Free energy of a lattice gas with plaquette interactions

Each site of the infinite square lattice is empty (0) or occupied (1). Every 2×2 block has Boltzmann weight 1 with one particle, three particles or four particles; 2 with just an adjacent pair; and is otherwise forbidden. Bound κ = lim Z^(1/N), where Z sums these weights on a rectangle of N sites with free boundaries. The free energy per site is −kT ln κ.

Bounds are rounded outwards (lower ones down, upper ones up), and the gaps between them come from the printed numbers.

Let λₙ and μₙ be the growth factors of Z per row on an open strip and on a cylinder, with rows of n sites. Building Z column by column instead uses a matrix S that is symmetric, because the weights are mirror symmetric. Rayleigh's principle for S, with half of a strip as trial vector, gives κ^(n−m) ≥ λₙ/λₘ for odd m < n, and tr Sⁿ gives κⁿ ≤ μₙ for even n (Calkin–Wilf).

Each growth factor is the top eigenvalue of a transfer matrix T. Rows equivalent under spatial symmetry form one class. Entry (i, j) sums the weights of all rows of class j that can follow one of class i. Rows that are forbidden, or that nothing can follow, are left out.

Strip of 1, on 0, 1: T = [1 1; 1 1], so λ₁ = 2.
Strip of 2, on 00, 01, 11: T = [0 2 2; 1 2 1; 2 2 1] has the characteristic factor x³ − 3x² − 6x + 2, so λ₂ ≈ 4.2899.
Cylinder of 2, joined both ways round, on 00, 01, 11: T = [0 2 4; 1 4 1; 4 2 1] has the characteristic factor x³ − 5x² − 16x + 50, so μ₂ ≈ 6.2800.
Strip of 3, on 000, 001, 010, 011, 101, 111: T = [0 0 1 4 1 4; 0 1 0 1 2 2; 1 0 4 4 0 1; 2 1 2 3 0 1; 1 4 0 0 4 1; 4 4 1 2 1 1] maps (45, 24, 44, 38, 34, 50) to (430, 230, 423, 366, 327, 480), so 430/45 ≤ λ₃ ≤ 366/38. Numerically, λ₃ ≈ 9.6025.
Cylinder of 3, on 000, 001, 011, 111: T = [0 0 6 8; 0 0 4 2; 2 4 4 1; 8 6 3 1] maps (35, 13, 20, 38) to (424, 156, 240, 456), so 156/13 ≤ μ₃ ≤ 424/35. Numerically, μ₃ ≈ 12.032.
Strip of 4, on 0000, 0001, 0010, 0011, 0101, 0110, 0111, 1001, 1011, 1111: T = [0 0 0 0 2 2 8 0 4 8; 0 0 1 2 2 0 2 0 5 4; 0 1 0 0 4 2 5 0 2 2; 0 2 0 0 2 1 3 1 2 2; 1 2 4 2 8 0 2 0 4 1; 2 0 4 2 0 4 4 0 0 1; 4 2 5 3 2 2 3 0 1 1; 0 0 0 2 0 0 0 0 4 2; 2 5 2 2 4 0 1 2 4 1; 8 8 4 4 2 1 2 2 2 1] maps (34, 21, 21, 16, 29, 19, 27, 10, 26, 39) to (728, 451, 440, 340, 621, 407, 573, 214, 553, 830), so 440/21 ≤ λ₄ ≤ 451/21. Numerically, λ₄ ≈ 21.302.
Cylinder of 4, on 0000, 0001, 0011, 0101, 0111, 1111: T = [0 0 0 2 16 16; 0 1 0 4 9 4; 0 0 2 0 4 2; 1 8 0 16 8 1; 4 9 4 4 5 1; 16 16 8 2 4 1] maps (29, 14, 5, 25, 17, 31) to (818, 391, 140, 708, 478, 877), so 391/14 ≤ μ₄ ≤ 708/25. Numerically, μ₄ ≈ 28.184.
Cylinder of 6, on 000000, 000001, 000011, 000101, 000111, 001001, 001011, 001111, 010101, 010111, 011011, 011111, 111111: T = [0 0 0 0 0 0 0 0 2 24 12 96 64; 0 0 0 1 4 0 0 0 4 25 8 44 16; 0 0 4 0 0 0 10 8 0 4 8 20 8; 0 1 0 8 8 0 0 0 16 36 4 25 4; 0 4 0 8 8 1 4 4 4 12 1 13 4; 0 0 0 0 2 0 0 0 0 8 8 16 4; 0 0 5 0 2 0 12 5 0 8 8 12 2; 0 0 8 0 4 0 10 6 0 4 4 8 2; 1 12 0 48 12 0 0 0 64 48 0 12 1; 4 25 4 36 12 4 16 4 16 24 0 9 1; 4 16 16 8 2 8 32 8 0 0 16 8 1; 16 44 20 25 13 8 24 8 4 9 4 7 1; 64 96 48 24 24 12 24 12 2 6 3 6 1] maps (31, 13, 6, 12, 6, 4, 4, 3, 26, 15, 7, 16, 33) to (4144, 1803, 788, 1673, 859, 576, 539, 412, 3444, 2022, 993, 2130, 4424), so 788/6 ≤ μ₆ ≤ 576/4. Numerically, μ₆ ≈ 135.19.

Each eigenvalue lies between a Rayleigh quotient and the largest ratio (Tv)ᵢ/vᵢ of a positive vector (Collatz–Wielandt), and what follows uses those enclosures unrounded, or the exact values. The table skips some odd n, takes the best m, and gives the least gap so far in ln κ over the estimated entropy, Δ ≈ 0.41 per site.
n | m | κ ≥ | κ ≤ | gap/Δ | time
2 | 1 | 2.1449 | 2.5060 | 38% | <0.01 s
3 | 1 | 2.1911 | – | 33% | <0.01 s
4 | 3 | 2.2184 | 2.3041 | 9.2% | <0.01 s
5 | 3 | 2.2335 | – | 7.6% | <0.01 s
6 | 3 | 2.2315 | 2.2655 | 3.5% | <0.01 s
8 | 5 | 2.2355 | 2.2525 | 1.8% | <0.01 s
10 | 5 | 2.2372 | 2.2468 | 1.0% | 0.01 s
12 | 7 | 2.2381 | 2.2440 | 0.64% | 0.05 s
14 | 7 | 2.2386 | 2.2424 | 0.41% | 0.2 s
15 | 13 | 2.2394 | – | 0.33% | 0.1 s
16 | 9 | 2.2389 | 2.2414 | 0.22% | 0.8 s

Parity matters here: λ₅/λ₄ = 2.2489 exceeds κ.

Altogether 2.2394 ≤ κ ≤ 2.2414, so 0.80620 ≤ ln κ ≤ 0.80711. With all weights raised to the powers 1 ∓ 0.1, μ₁₆ gives κ ≤ 2.1576 and κ ≤ 2.3367. As ln κ is convex in that power, chords to κ ≥ 2.2394 bound its slope, the mean log weight per site: 0.372 ≤ ⟨ln w⟩ ≤ 0.426. So the entropy has 0.380 ≤ ln κ − ⟨ln w⟩ ≤ 0.436.